A donor in a prolate valley and a parabolic well

The masses along x, y and z are 1, 1 and 2. In effective atomic units H = ½p_x² + ½p_y² + 0.25p_z² + 2.25z² − 1/r. Enclose E, the lowest level with L_z = m = 1 and even parity under z → −z, in the 3D continuum.

Bounds are rounded outwards (lower ones down, upper ones up). Gaps and percentages come from the printed numbers.

Without the attraction the spectrum starts at E₀ = 0.75, the zero-point energy of the well.

Lowering every inverse mass to 0.5 and dropping the harmonic term leaves a Coulomb level with n = 2, so E ≥ −1/(2·0.5·2²) ≥ −0.2500. The kinetic energy contains 0.25(p_x² + p_y² + p_z²) and 0.25(p_x² + p_y²). Each can take part of the charge, as a Coulomb problem in 3 and 2 dimensions with n ≥ 2 and 3/2. Shares in the ratio 2 : 1.125 give E ≥ −1/6.25 ≥ −0.1600. From above, the trial function r e^(−λr) with nℓ = 2p has ⟨H⟩ = 0.45λ² − 0.5λ + 3.375/λ², and λ = 1.8 gives E ≤ 1.5997.

To prove E ≥ ε, show that H − ε has no negative eigenvalue. For a share t of the kinetic energy, write H − ε = [t(p² + λ²)/2 − 1/r] + W. The bracket is diagonal in the Sturmians, which are Coulomb functions with the common exponent λ and ⟨1/r⟩ = 1. Its entries are tλn − 1, with n = radial nodes + ℓ + 1, so only the first few are negative. W is a sum of squares ‖Xψ‖². Projecting each Xψ on a few Sturmians can only lower it, and leaves a finite matrix (Bazley–Fox).

Take t = 0.5, λ = 0.68 and ε = −0.1157, so that W = 0.25(p_x² + p_y²) + 2.25z² + 0.0001. Drop the last term, which is positive. Let c₁ to c₈ be ψ's coefficients on (nℓ) = 2p, 3p, 4p, 4f, 5p, 5f, 6p, 6f. The bracket is nonnegative on all others, and on these it gives
  −0.32c₁² + 0.02c₂² + 0.36c₃² + 0.36c₄² + 0.7c₅² + 0.7c₆² + 1.04c₇² + 1.04c₈².
Projected on n ≤ 4, the term in p_x² + p_y² adds
  0.2644(c₁ + (3/7)c₂ − (2√10/35)c₃ + 0.3794c₄ − (3√5/70)c₅ + (6√30/245)c₆)²
  + 0.2914(c₂ + (√10/10)c₃ − (√15/210)c₄ − (√5/10)c₅ + (2√30/35)c₆)²
  + 0.2040(c₃ − (√6/42)c₄ + (√2/2)c₅ − (2√3/21)c₆)²
  + 0.09714(c₄ + (√2/4)c₆)²
  + 0.08500(c₅)²
  + 0.08500(c₆)².
The term in z² adds
  21.47(c₁ − (3/2)c₂ + (3√10/10)c₃ + (8√15/15)c₄ − (√5/10)c₅ − (2√30/15)c₆)²
  + 37.57(c₂ − (3√10/5)c₃ − 1.180c₄ + (3√5/5)c₅ + 2.295c₆ − (2√35/35)c₇ − (8√15/35)c₈)².
The sum has the diagonal 21.4, 86.2, 155, 144, 69.6, 210, 5.33, 30.5. Eliminating c₈ down to c₁ gives the pivots 30.5, 1.19, 18.2, 1.37, 22.7, 0.948, 0.609, 0.021. With no negative pivots, E ≥ −0.1157.

Now every square is projected on n ≤ N + 1 and ℓ ≤ max ℓ + 1. The upper bound is Rayleigh–Ritz's on n ≤ N, with its own λ, and both are checked in interval arithmetic.
N | max ℓ | functions | λ | t | lower | upper | gap/binding | seconds, given λ
2 | 1 | 1 | 2.4 | 0.086 | 0.36 | 1.6 | 6.0 | 0.06
3 | 2 | 2 | 2.9 | 0.061 | 0.39 | 1.49 | 5.3 | 0.06
4 | 3 | 4 | 2.1 | 0.082 | 0.445 | 0.94 | 2.4 | 0.07
6 | 5 | 9 | 2.1 | 0.07 | 0.490 | 0.74 | 1.2 | 0.07
8 | 7 | 16 | 2.1 | 0.063 | 0.514 | 0.65 | 0.65 | 0.07
11 | 10 | 30 | 2.5 | 0.047 | 0.528 | 0.603 | 0.36 | 0.09
15 | 14 | 56 | 3 | 0.035 | 0.5380 | 0.565 | 0.13 | 0.07
21 | 18 | 108 | 3 | 0.034 | 0.5407 | 0.5506 | 0.048 | 0.08
29 | 22 | 198 | 4 | 0.021 | 0.54152 | 0.5453 | 0.018 | 0.2
41 | 28 | 378 | 5 | 0.014 | 0.54174 | 0.54269 | 0.0046 | 0.4
56 | 36 | 684 | 6 | 0.01 | 0.54178 | 0.54194 | 7.7e-4 | 1
The binding energy obeys 0.20806 ≤ E₀ − E ≤ 0.20822, and relative gaps use its lower end. The earlier lower bounds fall short of the best upper one by 381% (heaviest mass), 337% (split charge) and 316% (the worked projection).

At N = 29 and ε = 0.54152, W = 0.4895(p_x² + p_y²) + 0.2395|p_z − 3iz|² + 0.0945z² + 0.00898. Without the term in p_x² + p_y², the bound is −2.2; without |p_z − 3iz|², the bound is 0.5394; without z², the bound is 0.525.

Keeping only the lowest angular momenta, at N = 29 and the same λ, with t searched afresh:
max ℓ | its weight in ψ at N = 56 (uncertified) | lower | upper
1 | 0.5321 | 0.35 | 1.46
3 | 0.2378 | 0.445 | 0.92
5 | 0.1153 | 0.512 | 0.74
7 | 0.0567 | 0.529 | 0.65
9 | 0.0283 | 0.5348 | 0.603

The best Ritz function's moments (uncertified), with the first trial's in brackets, are ⟨1/r⟩ ≈ 0.399 (0.900), ⟨x² + y²⟩ ≈ 12.6 (1.85), ⟨z²⟩ ≈ 0.165 (0.463), ⟨p_x² + p_y²⟩ ≈ 0.381 (2.59) and ⟨p_z²⟩ ≈ 1.52 (0.648).

Other levels, bounded the same way:
sector | level | lower | upper | level − E ≥ | ≤
m = 0, even in z | 1 | −0.18493 | −0.18491 | −0.72687 | −0.72669

Varying the coefficient of z²:
coefficient of z² | E₀ | binding at least | at most
0.36 | 0.3 | 0.19787 | 0.19789
1.44 | 0.6 | 0.20568 | 0.20607
2.25 | 0.75 | 0.20806 | 0.20822
5.76 | 1.2 | 0.2074 | 0.2123